Choosing moments to bound the energy of a 12-site piece of the triangular lattice in the attractive Hubbard model

The sites, with one orbital each, lie on a triangular grid:

   1   2
 3   4       5   6
       7   8   9
    10      11  12

The 17 nearest-neighbour bonds are 1–2, 3–4, 5–6, 7–8–9, 11–12, 1–3, 1–4, 2–4, 4–7, 5–8, 5–9, 6–9, 7–10, 8–11, 9–11 and 9–12. The Hamiltonian is H = −t Σ hᵢⱼ + U Σ nᵢ↑nᵢ↓, where hᵢⱼ = Σσ (c†ᵢσ cⱼσ + h.c.) hops along a bond. Here t = 1 and U = −4, so energies are in units of t.

E₀ is the lowest energy of this finite lattice model with eight electrons. Which of 11 families of constraints raise a lower bound on it most cheaply?

Bounds are rounded outwards (lower ones down, upper ones up). Unless stated otherwise, gaps and percentages come from the printed numbers.

The one-electron levels are −3.304, −2.700, −1.266, −1, −0.078, 0, 0.614, 1, 1.307, 1.532, 1.663 and 2.233, so eight free electrons close a shell below a gap of 0.922, at a total of −16.54. With the interaction, the best determinant found gives E₀ ≤ −23.1493, and a Lanczos vector of spin 0 over 245,025 determinants gives E₀ ≤ −24.7321. Their difference, 1.5828, serves as the correlation energy.

A ground state makes the matrix ⟨A†B⟩ positive semidefinite for A, B in any list of operators, and has ⟨A†(Σnᵢ − 8)⟩ = 0, so the least ⟨H⟩ under these conditions is a lower bound. The first list has 1, cᵢσ, nᵢ, nᵢ↑nᵢ↓, cᵢ↑cᵢ↓, the spins Sᵢ and their adjoints. Averaging over spin rotations and the four permutations of the sites that preserve H leaves 295 unknown moments, and the bound is −32.5411, which up to rounding is the free value plus U for four pairs. No state has the optimal moments found. They make site 7 empty, single and double with probabilities p₀ = 0.487, p₁ = 0.000 and p₂ = 0.513, for which Cauchy–Schwarz limits √(⟨h₄₇⟩² + ⟨h₇₈⟩² + ⟨h₇,₁₀⟩²) to √(8p₁)(√p₀ + √p₂) = 0.00, yet they have √(0.696² + 1.040² + 1.460²) = 1.92.

At site 1 the equations of motion are
  [c₁↑, H] = −c₂↑ − c₃↑ − c₄↑ − 4n₁↓c₁↑,
  [n₁↓c₁↑, H] = −4n₁↓c₁↑ − (n₁↓c₂↑ − S⁻₁c₂↓ + c†₂↓c₁↑c₁↓) − (n₁↓c₃↑ − S⁻₁c₃↓ + c†₃↓c₁↑c₁↓) − (n₁↓c₄↑ − S⁻₁c₄↓ + c†₄↓c₁↑c₁↓).
They suggest some of these 11 candidates, each taken together with adjoints, spin-rotated images and i ↔ j:
- Hubbard operators: nᵢ↓cᵢ↑ on the 12 sites
- hops: Σσ c†ᵢσ cⱼσ on the 17 bonds
- triplet pairs: cᵢ↑cⱼ↑ on the 17 bonds
- charge-dressed electrons: nᵢcⱼ↑ on the 17 bonds
- pair-dressed holes: c†ⱼ↓cᵢ↑cᵢ↓ on the 17 bonds
- spin-3/2 operators: S⁺ᵢcⱼ↓ on the 17 bonds
- spin twists: Sᵢ×Sⱼ on the 17 bonds
- distant charge dressings: nᵢcₖ↑ on the 16 pairs i, k two bonds apart
- distant pairs: cᵢσ cₖσ′ on the 16 pairs i, k two bonds apart
- two-site density matrices: ρ ⪰ 0 on the 17 bonds
- three-site density matrices: ρ ⪰ 0 on the 26 connected triples

Each round tries every candidate left. The table gives the share of the remaining gap that it closes, and in brackets the moments that it adds. Of those that close at least 2% and a third of the round's largest share, the best per added moment is kept. A row ends when its family is kept, and too large means over 3500 moments. We stop after six rounds. Figures for sets whose bounds aren't printed use unrounded values.

candidate | round 1 | round 2 | round 3 | round 4 | round 5 | round 6
Hubbard operators | 90% (117) | 80% (84)
hops | 59% (332) | 22% (310) | 0.1% (310) | 1% (267) | 0% (243) | 0.1% (194)
triplet pairs | 0% (68) | 3% (68) | 0% (68) | 0% (68) | 0% (68) | 0% (44)
charge-dressed electrons | 0% (446) | 15% (413) | 33% (569)
pair-dressed holes | 0% (424) | 26% (402) | 23% (576) | 62% (920)
spin-3/2 operators | 0% (337) | 13% (315) | 0.3% (315) | 1% (291) | 1% (291) | 2% (175)
spin twists | 0% (68) | 14% (68) | 0% (68) | 0% (68) | 0% (68) | 1% (44)
distant charge dressings | 0% (415) | 4% (415) | 22% (533) | 35% (780) | 25% (1112) | too large
distant pairs | 0% (239) | 0% (239) | 0% (218) | 0% (218) | 0.1% (174) | 0% (174)
two-site density matrices | 54% (33)
three-site density matrices | 79% (1160) | 55% (1127) | 25% (1094) | 31% (910) | 31% (719)

round | added | moments | largest block | seconds for the kept set | E₀ ≥ | gap/correlation energy
1 | two-site density matrices | 328 | 18 | 0.1 | −28.3590 | 229%
2 | Hubbard operators | 412 | 18 | 0.2 | −25.4599 | 46%
3 | charge-dressed electrons | 981 | 40 | 1 | −25.2195 | 31%
4 | pair-dressed holes | 1901 | 62 | 3.8 | −24.9193 | 12%
5 | three-site density matrices | 2620 | 62 | 9.4 | −24.8615 | 8.2%
6 | spin-3/2 operators | 2795 | 62 | 12 | −24.8587 | 8.0%

The pair-dressed holes work together with the two-site density matrices: they raise the bound by under 0.001 in round 1, but by 0.956 in round 2. Once the two-site density matrices are in, the gain from hops falls from 4.626 to 0.795. Leaving one family out of the final set multiplies its gap by 1.00 (two-site density matrices), 3.8 (Hubbard operators), 2.3 (charge-dressed electrons), 2.3 (pair-dressed holes), 1.47 (three-site density matrices) and 1.02 (spin-3/2 operators).

Here are some uncertified moments of the optima found, beside the symmetry-averaged trial state's. Some spin correlations are left out.

moment | round 1 | round 2 | round 6 | trial state
⟨n₁⟩ | 0.704 | 0.704 | 0.714 | 0.724
⟨n₂⟩ | 0.486 | 0.502 | 0.336 | 0.331
⟨n₄⟩ | 0.801 | 0.713 | 0.700 | 0.683
⟨n₅⟩ | 0.694 | 0.720 | 0.828 | 0.877
⟨n₆⟩ | 0.681 | 0.607 | 0.721 | 0.691
⟨n₇⟩ | 0.978 | 1.088 | 1.215 | 1.301
⟨n₈⟩ | 0.748 | 0.619 | 0.539 | 0.451
⟨n₁↑n₁↓⟩ | 0.263 | 0.228 | 0.224 | 0.226
⟨n₂↑n₂↓⟩ | 0.173 | 0.180 | 0.084 | 0.080
⟨n₄↑n₄↓⟩ | 0.322 | 0.212 | 0.205 | 0.197
⟨n₅↑n₅↓⟩ | 0.283 | 0.260 | 0.294 | 0.313
⟨n₆↑n₆↓⟩ | 0.279 | 0.227 | 0.265 | 0.247
⟨n₇↑n₇↓⟩ | 0.444 | 0.437 | 0.491 | 0.532
⟨n₈↑n₈↓⟩ | 0.330 | 0.203 | 0.153 | 0.111
⟨h₁₂⟩ | 0.943 | 0.869 | 0.844 | 0.856
⟨h₁₄⟩ | 0.975 | 1.040 | 1.104 | 1.122
⟨h₂₄⟩ | 0.888 | 0.813 | 0.780 | 0.780
⟨h₄₇⟩ | 1.055 | 0.731 | 0.642 | 0.596
⟨h₅₆⟩ | 0.980 | 0.989 | 1.133 | 1.183
⟨h₅₈⟩ | 0.881 | 0.662 | 0.615 | 0.571
⟨h₅₉⟩ | 0.824 | 0.828 | 0.818 | 0.841
⟨S₁·S₂⟩ | – | – | −0.055 | −0.056
⟨S₁·S₄⟩ | – | – | −0.081 | −0.083
⟨S₂·S₄⟩ | – | – | −0.049 | −0.049
⟨S₄·S₇⟩ | – | – | −0.032 | −0.029
⟨S₅·S₆⟩ | – | – | −0.081 | −0.084
⟨S₅·S₈⟩ | – | – | −0.033 | −0.029

With the multipliers checked in interval arithmetic, the families kept give −24.8587 ≤ E₀ ≤ −24.7321. For other values of U, here is the bracket with the first list and Hubbard operators, and the share of it that one more family closes.

U | −8 | −2 | 1 | 2 | 4 | 8 | 16
E₀ ≤ | −37.064 | −20.010 | −15.257 | −14.228 | −12.760 | −11.177 | −9.935
E₀ ≥ | −38.121 | −20.325 | −15.351 | −14.547 | −13.623 | −12.781 | −12.131
hops | 0% | 0% | 0% | 0% | 0% | <0.1% | <0.1%
triplet pairs | 0% | 0% | 0% | 0% | 0% | 0% | 0%
charge-dressed electrons | 32% | 40% | 45% | 43% | 42% | 41% | 42%
pair-dressed holes | 20% | 25% | 25% | 23% | 21% | 16% | 10%
spin-3/2 operators | 0% | 0% | 0% | 0% | 0% | 0% | 0%
spin twists | 0% | 0% | 0% | 0% | 0% | 0% | 0%
distant charge dressings | 11% | 33% | 30% | 27% | 21% | 15% | 12%
distant pairs | 0% | 0% | 0% | 0% | 0.1% | 0% | 0%
two-site density matrices | 6% | 8% | 7% | 11% | 17% | 18% | 17%
three-site density matrices | 29% | 30% | 35% | 43% | 51% | 55% | 58%